Lower bounds from spin-reflection positivity for an acyclic C₁₁H₁₃ radical in the Hubbard model

The molecule is C₁₁H₁₃, with the SMILES [CH2]C(=C)C(=C)C=CC=CC=C. Its 11 carbons, numbered in that order, have one π orbital each, and the 10 bonds are 1–2–3, 4–5, 6–7–8–9–10–11, 2–4 and 4–6. The Hamiltonian is H = −t Σ hᵢⱼ + U Σ nᵢ↑nᵢ↓, where hᵢⱼ = Σσ (c†ᵢσ cⱼσ + h.c.) hops along a bond. Here t = 1 and U = 3, so energies are in units of t.

E(M) is the lowest energy of this finite lattice model with 11 π electrons and Sᶻ = M, that is, with total spin at least M. We certify these energies and the spin gap.

Bounds are rounded outwards (lower ones down, upper ones up), unless marked ≈. Differences and percentages come from the printed numbers.

Atoms 1, 3, 4, 7, 9 and 11 form one sublattice, against five in the other, and we start from half the difference, M = 1/2. Exchange particles and holes for the down spins, with a sign on one sublattice. A state becomes a 462×462 matrix W, indexed by the occupations a of six up electrons and b of six down holes. H acts as L(W) = TW + WT + D∘W, where T is the spinless hopping, ∘ multiplies entries, and D(a, b) = 18 − 3a·b. The cross term is minus a Gram matrix.

Replacing a Hermitian W by |W| can't raise that term and changes no other, so some lowest state has W₀ ⪰ 0 (Lieb). If W ≻ 0 and L(W) ⪰ eW, then E(1/2) tr(W₀W) = tr(W₀L(W)) ≥ e tr(W₀W). This matrix form of Barta's bound needs only 462×462 factorizations for 213,444 amplitudes. The Hückel levels are ±2.091, ±1.756, ±1.291, ±0.871, ±0.342 and 0. W = 1 has L(W) = 2T, so the lowest six give e ≈ 2×(−6.351) = −12.702. The best determinant found gives −5.88004 and a converged Lanczos vector −6.88507. Errors below are measured from the latter, as shares of the correlation energy between the two, 1.00503.

The matrix exp(−βT) is a projected spin-density-wave state, and multiplying its entries by exp(−gD), a Gutzwiller factor, keeps it positive. With tr W² = 1 and δ = 10⁻⁷ added to the diagonal, the largest e and the Rayleigh quotient bracket E(1/2) (a dash is below −100):

β | g = 0 | g = 0.05 | g = 0.1 | g = 0.2 | g = 0.3
0.3 | [−8.9, −4.6] | [−9.2, −4.2] | [−9.6, −3.8] | [−10.2, −3.0] | [−10.8, −2.3]
0.5 | [−9.6, −5.8] | [−8.0, −5.6] | [−8.4, −5.3] | [−9.2, −4.5] | [−9.8, −3.6]
0.7 | [−34, −6.10] | [−11.7, −6.17] | [−7.63, −6.07] | [−8.4, −5.4] | [−9.2, −4.5]
1.5 | [–, −5.5] | [−47, −6.14] | [−19, −6.51] | [−7.82, −6.63] | [−8.2, −6.08]
3 | [–, −5.0] | [−65, −5.7] | [−31, −6.26] | [−15.7, −6.66] | [−12.6, −6.34]
10 | [–, −4.8] | [−98, −5.5] | [−56, −6.13] | [−32, −6.59] | [−26, −6.32]

The best lower bound here, at β = 0.7 and g = 0.1, errs by 74%, and the best upper bound, at β = 3 and g = 0.2, by 22%. The latter state's own lower bound is worse than that of W = 1. Lanczos vectors grown from W = 1 needn't be positive, so δ is tuned for their lower bounds.

steps | least eigenvalue of W | δ | E(1/2) ≥ | error | E(1/2) ≤ | error
4 | −0.03 | 0.1 | −9.09 | 219% | −5.729 | 115%
8 | −0.01 | 0.1 | −8.16 | 127% | −6.684 | 20%
12 | −0.008 | 0.1 | −9.64 | 274% | −6.824 | 6.1%
16 | −0.004 | 0.03 | −10.11 | 321% | −6.868 | 1.7%
24 | −2×10⁻⁴ | 0.001 | −8.60 | 171% | −6.88491 | 0.016%
32 | −10⁻⁵ | 10⁻⁴ | −7.53 | 64% | −6.88506 | 0.00099%

After 97 Lanczos steps, W's eigenvalues begin 0.774, 0.341, 0.242, 0.197 and 0.193, and four of the 462 are below 10⁻⁷. With δ = 10⁻⁹ it proves −6.88508 ≤ E(1/2) ≤ −6.88507, in 3.2 s. Other sectors go the same way.

M | size of W | free electrons | E(M) ≥ | E(M) ≤ | E(M) − E(M − 1)
1/2 | 462 | −12.702 | −6.8851 | −6.8850 | –
3/2 | 330 | −12.018 | −6.5030 | −6.5029 | [0.3820, 0.3822]
5/2 | 165 | −10.276 | −5.5670 | −5.5669 | [0.9359, 0.9361]
7/2 | 55 | −7.694 | −4.1531 | −4.1530 | [1.4138, 1.4140]
9/2 | 11 | −4.182 | −2.2963 | −2.2962 | [1.8567, 1.8569]
11/2 | 1 | 0.000 | 0.0000 | 0.0000 | [2.2962, 2.2963]

So the ground state is a doublet, and the lowest state of higher spin is 0.3820 to 0.3822 above it, against 0.684 for free electrons.